Building a superpotential for the Lennard-Jones (6,4) potential, one function at a time

In the continuum in three dimensions, H = −∇² + V(r) (ħ = 1, mass ½), with V(r) = 30(2/r⁶ − 3/r⁴). Bound the lowest level E with ℓ = 0 and with ℓ = 1 by factorizing H. Errors are relative to the binding energy.

Bounds are rounded outwards (lower ones down, upper ones up). Errors come from the printed numbers, unless stated otherwise.

For ℓ = 0 and any φ(r), let A = d/dr − 1/r + φ. On reduced radial functions H = A†A + L, where L = V + φ′ + 2φ/r − φ², so E ≥ inf L (Barta), as A†A ≥ 0. If the solution of Au = 0 has a finite norm and energy, it gives the upper bound ⟨L⟩. Maximizing inf L is a convex problem. Of 29 candidate terms, each step adds the one that does best and can be rounded and proved in interval arithmetic, with near ties going to the shorter formula. A few of the others, picked by rank, are compared with it, using unrounded and uncertified optima. The tables give each step's bounds, L at a few radii, and the time to round and prove the lower bound. Errors are measured from the middle of the node count's interval.

1. Alone, e^(−5r) leaves an error of 91%. Using r/(25 + r²) instead would make it about the same, and using r e^(−0.04r²) instead would make it about the same. With φ = −226e^(−5r), L = 60/r⁶ − 90/r⁴ − 452e^(−5r)/r + 1130e^(−5r) − 51076e^(−10r) ≥ −27.8, tightest at r ≈ 0.99.
2. Adding r/(4 + r²) removes 93% of the error. That gain would be 99% as large with r/√(1 + r²), 92% with e^(−0.2r) and 75% with 1/r³. With φ = −517e^(−5r) + 12r/(4 + r²), L = 60/r⁶ − 90/r⁴ + 36/(4 + r²) − 168r²/(4 + r²)² − 1034e^(−5r)/r + 2585e^(−5r) + 12408r e^(−5r)/(4 + r²) − 267289e^(−10r) ≥ −15.48, tightest at r ≈ 0.75 and 1.2.
3. Adding r e^(−r²) removes 91% of the error. That gain would be 97% as large with 1/r³, 94% with 1/r and 74% with r/√(0.04 + r²). With φ = −473e^(−5r) + 15.43r/(4 + r²) − 2.68r e^(−r²), φ′ = 2365e^(−5r) − 15.43(2 + r)(r − 2)/(4 + r²)² + 2.68(2r² − 1)e^(−r²) and L ≥ −14.629, tightest at r ≈ 1.2 and 1.7.

A validated node count gives −14.5437 < E < −14.5436.
step | lower | error | upper | error | L(0.8) | L(0.99) | L(1.2) | L(1.5) | L(2) | time
1 | −27.8 | 91% | u ∉ L² | – | 2.4 | −27.8 | −21.8 | −12.1 | −4.6 | 10 ms
2 | −15.48 | 6.4% | ∞ | – | −14.89 | −14.40 | −15.45 | −13.81 | −10.45 | 30 ms
3 | −14.629 | 0.59% | ∞ | – | −13.44 | −14.584 | −14.628 | −14.606 | −14.470 | 70 ms

Refitting without one term multiplies the final unrounded error by 110 (e^(−5r)), 55 (r/(4 + r²)) and 11 (r e^(−r²)). At step 2 the dual optimum (uncertified), the lowest-energy distribution that these terms can't rule out, puts probabilities 0.0351 and 0.9649 at r ≈ 0.7517 and 1.199. Its ⟨r⟩ ≈ 1.18 and ⟨V⟩ ≈ −20.8 compare with the true 1.23 and −20.6.

For ℓ = 1, L = V + φ′ + 4φ/r − φ².

1. Alone, r e^(−0.04r²) leaves an error of 86%. Using r/(25 + r²) instead would make it about the same, and using r e^(−0.2r) instead would make it about the same. With φ = 2r e^(−0.04r²), L = 60/r⁶ − 90/r⁴ + 10e^(−0.04r²) − 0.16r²e^(−0.04r²) − 4r²e^(−0.08r²) ≥ −24.3, tightest at r ≈ 1.0.
2. Adding e^(−5r) removes 61% of the error. That gain would be 72% as large with r e^(−5r). With φ = 2.18r e^(−0.04r²) − 345e^(−5r), L = 60/r⁶ − 90/r⁴ + 10.9e^(−0.04r²) − 0.1744r²e^(−0.04r²) − 4.7524r²e^(−0.08r²) − 1380e^(−5r)/r + 1725e^(−5r) + 1504.2r e^(−r(5 + 0.04r)) − 119025e^(−10r) ≥ −17.5, tightest at r ≈ 0.99 and 3.8.
3. Adding r e^(−0.25r²) removes 96% of the error. That gain would be 98% as large with r/(4 + r²). With φ = 1.74r e^(−0.04r²) − 466e^(−5r) + 1.62r e^(−0.25r²), φ′ = 0.0696(25 − 2r²)e^(−0.04r²) + 2330e^(−5r) + 0.81(2 − r²)e^(−0.25r²) and L ≥ −13.26, tightest at r ≈ 1.2 and 2.5.

A validated node count gives −13.082 < E < −13.081.
step | lower | error | upper | error | L(0.8) | L(1) | L(1.2) | L(1.5) | L(2) | time
1 | −24.3 | 86% | u ∉ L² | – | 16.4 | −24.2 | −19.2 | −11.2 | −8.3 | 20 ms
2 | −17.5 | 34% | u ∉ L² | – | −1.7 | −17.4 | −14.4 | −10.3 | −9.6 | 40 ms
3 | −13.26 | 1.4% | u ∉ L² | – | −12.88 | −13.00 | −13.24 | −13.00 | −13.01 | 70 ms

At step 3 the dual optimum (uncertified), the lowest-energy distribution that these terms can't rule out, puts probabilities 0.1064, 0.8510 and 0.0426 at r ≈ 0.8490, 1.223 and 2.512. Its ⟨r⟩ ≈ 1.24 and ⟨V⟩ ≈ −20.4 compare with the true 1.24 and −20.3.